Closed-form bounds for heptaphene in the Hubbard model

The molecule is C₃₀H₁₈, with the SMILES c1ccc2cc3cc4c(ccc5cc6cc7ccccc7cc6cc54)cc3cc2c1. Its 30 carbons, numbered in that order, have one π orbital each, and the 36 bonds are 1–2–…–25, 26–27–28–29–30, 1–30, 4–29, 6–27, 8–25, 9–26, 12–25, 14–23 and 16–21. The Hamiltonian is H = −t Σ hᵢⱼ + U Σ nᵢ↑nᵢ↓, where hᵢⱼ = Σσ (c†ᵢσ cⱼσ + h.c.) hops along a bond. Here t = 1 and U = 8, so energies are in units of t.

We bracket E₀, the lowest energy of this finite lattice model with 30 π electrons, from the bond graph and its spectrum. Working figures are rounded, while bounds come from interval arithmetic.

Bounds are rounded outwards (lower ones down, upper ones up), and working figures to the nearest. Gaps and percentages come from the printed bounds, and a percentage after “at least” is rounded down.

The graph is bipartite, with the 15 atoms 1, 3, 5, 7, 9, 11, 13, 15, 17, 19, 21, 23, 25, 27 and 29 on one sublattice and 15 on the other, so by Lieb's theorem the ground state has spin 0. Its adjacency matrix A has no zero eigenvalues, and the eigenvalues are ±x, where y = x² solves y¹⁵ − 36y¹⁴ + 576y¹³ − … − 289 = 0. So x = 2.5403, 2.4057, 2.2399, 1.9758, 1.7267, 1.5177, 1.4587, 1.3538, 1.2592, 1.1162, 1.0672, 0.8820, 0.7795, 0.3617 and 0.3256. Dropping the repulsion gives E₀ ≥ −2Σx ≥ −42.021.

At half filling the repulsion equals 4Σ(nᵢ − 1)². Give each atom all of its repulsion and half of each hop. Its d neighbours act as one orbital with hopping √d/2, so that star's lowest energy is 2 − √(4 + d). With 18 of degree 2 and 12 of degree 3, E₀ ≥ −18×0.4495 − 12×0.6458 = −15.8406.

Langer and Mattis's bound splits H − 60 by spin, into two copies of Tσ + 2Σsᵢ(nᵢσ − ½), where Tσ is one spin's hopping and sᵢ = 2nᵢ,−σ − 1 = ±1 is conserved. With s the diagonal matrix of those signs, each is at least −½tr√(A² + 4 − 2(As + sA)). Changing sign on one sublattice reverses only the last term, so by concavity it can be dropped:
E₀ ≥ 60 − tr√(A² + 4) ≈ 60 − 2(3.2331 + 3.1285 + 3.0029 + 2.8114 + 2.6423 + 2.5107 + 2.4754 + 2.4151 + 2.3634 + 2.2904 + 2.2669 + 2.1858 + 2.1465 + 2.0324 + 2.0263) = −15.0622, and the certified bound is E₀ ≥ −15.063.

For upper bounds, let the two spins fill the negative levels of −A with opposite staggered potentials ±Δ. At Δ = 3.7, with ω = √(x² + Δ²), each eigenvalue ±x contributes −x²/ω to the hopping energy and Δ/ω to the total staggered moment.

x | eigenvalues | ω | x²/ω | Δ/ω
2.5403 | 2 | 4.4881 | 1.4378 | 0.8244
2.4057 | 2 | 4.4133 | 1.3114 | 0.8384
2.2399 | 2 | 4.3252 | 1.1600 | 0.8555
1.9758 | 2 | 4.1945 | 0.9307 | 0.8821
1.7267 | 2 | 4.0831 | 0.7302 | 0.9062
1.5177 | 2 | 3.9992 | 0.5760 | 0.9252
1.4587 | 2 | 3.9772 | 0.5350 | 0.9303
1.3538 | 2 | 3.9399 | 0.4652 | 0.9391
1.2592 | 2 | 3.9084 | 0.4057 | 0.9467
1.1162 | 2 | 3.8647 | 0.3224 | 0.9574
1.0672 | 2 | 3.8508 | 0.2958 | 0.9608
0.8820 | 2 | 3.8037 | 0.2045 | 0.9727
0.7795 | 2 | 3.7812 | 0.1607 | 0.9785
0.3617 | 2 | 3.7176 | 0.0352 | 0.9953
0.3256 | 2 | 3.7143 | 0.0285 | 0.9962

The hopping energy is −17.1982, and the moment per atom is m = 0.92725. Each atom's double occupancy is (1 − mᵢ²)/4, and uneven moments only lower the total, so this spin-density wave's repulsion is at most 60(1 − m²) ≈ 8.4124, and E₀ ≤ −8.785. A self-consistent unrestricted determinant reaches −8.796, with |n↑ − n↓| = 0.94 (1, 2, 3, 5, 7, 10, 11, 13, 15, 17, 18, 19, 20, 22, 24, 26, 28, 30) and 0.91 (4, 6, 8, 9, 12, 14, 16, 21, 23, 25, 27, 29) on the atoms in brackets.

A product of singlets puts the six-electron ground state on the hexagons {1, 2, 3, 4, 29, 30}, {6, 7, 8, 9, 26, 27}, {12, 13, 14, 23, 24, 25} and {16, 17, 18, 19, 20, 21} (at most −2.0481 each) and the two-electron one on 10–11 (4 − √20 = −0.4721), and leaves one electron on each of atoms 5, 15, 22 and 28. The other 11 bonds average to zero, so E₀ ≤ −8.664.

With the unrestricted determinant, −15.063 ≤ E₀ ≤ −8.796, a gap of 71% of that state's binding energy from separate atoms. A matrix-product state of bond dimension 200 reaches −11.206, so at least 38% of that gap is on the upper side. The ground state is also a trial state at any other U′, with energy E₀ + (U′ − 8)D, where D = Σ⟨nᵢ↑nᵢ↓⟩. Langer and Mattis's bound is −23.106 at U′ = 4 and −7.276 at U′ = 19, so (−7.276 + 11.206)/11 ≤ D ≤ (−11.206 + 23.106)/4. The mean double occupancy D/30 therefore lies between 0.011 and 0.100.